Casimir inequalities for a spin-(2, 1, ½, ½) Heisenberg strip with four sites, two triangles and one pendant spin per cell

Each cell n ∈ ℤ has spins aₙ, bₙ, cₙ and dₙ of lengths 2, 1, ½ and ½ (ħ = 1), and

H = Σₙ [aₙ·bₙ + bₙ·aₙ₊₁ + aₙ·cₙ + cₙ·aₙ₊₁ + bₙ·cₙ + cₙ·dₙ].

Bound the ground-state energy per cell, e, in exact rationals by adding angular momenta.

Bounds and percentage ranges are rounded outwards (lower ends down, upper ends up), but a fraction's decimal after ≈ is rounded to the nearest. The gap and percentages come from the printed bounds.

Averaged over n, let x = ⟨aₙ·bₙ + bₙ·aₙ₊₁⟩/2, y = ⟨aₙ·cₙ + cₙ·aₙ₊₁⟩/2, z = ⟨bₙ·cₙ⟩ and u = ⟨cₙ·dₙ⟩, so that e = 2x + 2y + z + u. A block here is two groups of spins, with one coupling inside each and one between them. The pairs in a group of total length A add up to [A(A + 1) − Σs(s + 1)]/2, and groups of lengths A ≥ B have a scalar product in [−B(A + 1), AB]. A block's lowest level, averaged over its images under the lattice's symmetries, is a linear inequality on the means, and a linear program combines these.

Single bonds give x ≥ −3, y ≥ −3/2, z ≥ −1 and u ≥ −3/4, so e ≥ −6 − 3 − 1 − 3/4 = −43/4 = −10.75.

Blocks of three spins:
- b₁·(a₁ + a₂) ≥ −1×(4 + 1), so x ≥ −5/2 (the last optimum had −3).
- With b₁ + c₁ of length ½ or 3/2, a₁·(b₁ + c₁) + 2 b₁·c₁ is at least −3/2 − 2 = −7/2 or −9/2 + 1 = −7/2, so x + y + 2z ≥ −7/2 (was −13/2).
- c₁·(a₁ + a₂) ≥ −½×(4 + 1), so y ≥ −5/4 (was −3/2).
- c₁·(d₁ + a₂) ≥ −½×(5/2 + 1), so y + u ≥ −7/4 (was −9/4).
Then e = (3/2)x + (1/2)(x + y + 2z) + (1/2)y + (y + u) ≥ −15/4 − 7/4 − 5/8 − 7/4 = −63/8 = −7.875. An optimal point is x = −5/2, y = −5/4, z = 1/8, u = −1/2.

Blocks of four spins:
- With b₁ + c₁ of length ½ or 3/2, 3 (a₁ + a₂)·(b₁ + c₁) + 10 b₁·c₁ is at least −15/2 − 10 = −35/2 or −45/2 + 5 = −35/2, so 3x + 3y + 5z ≥ −35/4 (was −85/8).
- c₁·(a₁ + d₁ + a₂) ≥ −½×(9/2 + 1), so 2y + u ≥ −11/4 (was −3).
Then e = (7/5)x + (1/5)(3x + 3y + 5z) + (3/5)(y + u) + (2/5)(2y + u) ≥ −7/2 − 7/4 − 21/20 − 11/10 = −37/5 = −7.4. An optimal point is x = −5/2, y = −1, z = 7/20, u = −3/4. Such blocks of five or six gain nothing in x, y, z and u alone.

Bring in the uncoupled p = ⟨bₙ·dₙ⟩, which must cancel in the end:
- With b₁ + c₁ of length ½ or 3/2, 3 (b₁ + c₁)·(a₁ + d₁ + a₂) + 11 b₁·c₁ is at least −33/4 − 11 = −77/4 or −99/4 + 11/2 = −77/4, so 6x + 6y + 11z + 3u + 3p ≥ −77/4.
- With c₁ + d₁ of length 0 or 1, −b₁·(c₁ + d₁) + c₁·d₁ is at least 0 − 3/4 = −3/4 or −1 + 1/4 = −3/4, so −z + u − p ≥ −3/4.
Then e = (4/3)x + (1/9)(3x + 3y + 5z) + (1/18)(6x + 6y + 11z + 3u + 3p) + (2/3)(2y + u) + (1/6)(−z + u − p) ≥ −10/3 − 35/36 − 77/72 − 11/6 − 1/8 = −22/3 ≈ −7.3333. An optimal point is x = −5/2, y = −10/9, z = 5/12, u = −19/36, p = −7/36.

Bring in the uncoupled q = ⟨aₙ·dₙ + dₙ·aₙ₊₁⟩/2 and r = ⟨aₙ·aₙ₊₁⟩, which must cancel in the end:
- With a₁ + b₁ + d₁ + a₂ of length ½, 3/2, 5/2, 7/2, 9/2 or 11/2, 7 c₁·(a₁ + b₁ + d₁ + a₂) + a₁·b₁ + a₁·d₁ + a₁·a₂ + b₁·d₁ + b₁·a₂ + d₁·a₂ is at least −49/4, −57/4, −61/4, −61/4, −57/4 or −49/4, so 2x + 14y + 7z + 7u + p + 2q + r ≥ −61/4.
- With a₁ + b₁ + a₂ of length 0, 1, 2, 3, 4 or 5, −6 d₁·(a₁ + b₁ + a₂) + a₁·b₁ + a₁·a₂ + b₁·a₂ is at least −7, −9, −10, −10, −9 or −7, so 2x − 6p − 12q + r ≥ −10.
- a₁·a₂ ≤ 2×2, so r ≤ 4.
Then e = (5/3)x + (1/7)(2x + 14y + 7z + 7u + p + 2q + r) + (1/42)(2x − 6p − 12q + r) − (1/6)r ≥ −25/6 − 61/28 − 5/21 − 2/3 = −29/4 = −7.25. An optimal point is x = −5/2, y = −5/4, z = 1/2, u = −1/4, p = −1/2, q = 1, r = 4.

All two-group blocks of up to six among seven consecutive spins (ordered a₁, b₁, c₁, d₁, a₂, …), with 17 unknowns, stay at −29/4. The uncoupled p, q and r were picked with hindsight, by trying subsets of the means in this program's certificate.

From above, take products of blocks in which two groups at full length are coupled to their least total spin. The projection theorem gives the moments, and a bond between blocks has their product. Periods of 1 and 2 cells were searched.
- Single spins, repeated every cell: point a₁, d₁ up and b₁, c₁ down. Then x = −2, y = −1, z = 1/2 and u = −1/4, so e ≤ −23/4 = −5.75.
- Pairs: nothing lower was found.
- Up to five spins, repeated every two cells: couple a₂ + d₂ + a₃ (spin 9/2) with b₂ + c₂ (spin 3/2) to total spin 3, pointing up, so that, for example, ⟨b₂·d₂⟩ = −11/18, ⟨c₂·d₂⟩ = −11/36, ⟨a₂·b₂⟩ = −22/9, ⟨a₂·c₂⟩ = −11/9, ⟨dᶻ₂⟩ = 11/24, ⟨aᶻ₂⟩ = 11/6, ⟨bᶻ₂⟩ = −3/4 and ⟨cᶻ₂⟩ = −3/8; point d₁ up and b₁, c₁ down. Then x = (−2×11/6 − 2×22/9)/4 = −77/36, y = (−2×11/12 − 2×11/9)/4 = −77/72, z = 1/2 and u = (−1/4 − 11/36)/2 = −5/18, so e ≤ −223/36 ≈ −6.1944.

Numerically, locally translation-invariant density matrices on 8 spins certify e ≥ −7.215 (1 s for the best cluster tried), and a matrix-product state of bond dimension 32 certifies e ≤ −7.010 (1 s). The gap between the rational bounds −29/4 and −223/36 is 1.06, about 15% of |e| ≈ 7.010. By the numerical bounds, the rational lower bound's own error is 3 to 23% of that gap.

The matrix-product state has x = −2.422, y = −1.151, z = 0.479, u = −0.343, p = −0.389, q = 0.875 and r = 3.593 (uncertified). Its excess over −29/4, which includes its own error, is the sum of each inequality's slack times its multiplier:

inequality | slack | multiplier | product
x ≥ −5/2 | 0.078 | 5/3 | 0.130
2x + 14y + 7z + 7u + p + 2q + r ≥ −61/4 | 0.198 | 1/7 | 0.028
2x − 6p − 12q + r ≥ −10 | 0.583 | 1/42 | 0.014
r ≤ 4 | 0.407 | 1/6 | 0.068

These products, from the rounded means, add up to 0.240.

With coupling J on the u bonds, e = 2x + 2y + z + Ju. Leaving out the uncoupled pairs, the inequalities above give:

J | optimal x, y, z, u | e ≥
0 to 7/10 | −5/2, −5/4, 1/2, −1/4 | −7 − (1/4)J
7/10 to 4 | −5/2, −1, 7/20, −3/4 | −133/20 − (3/4)J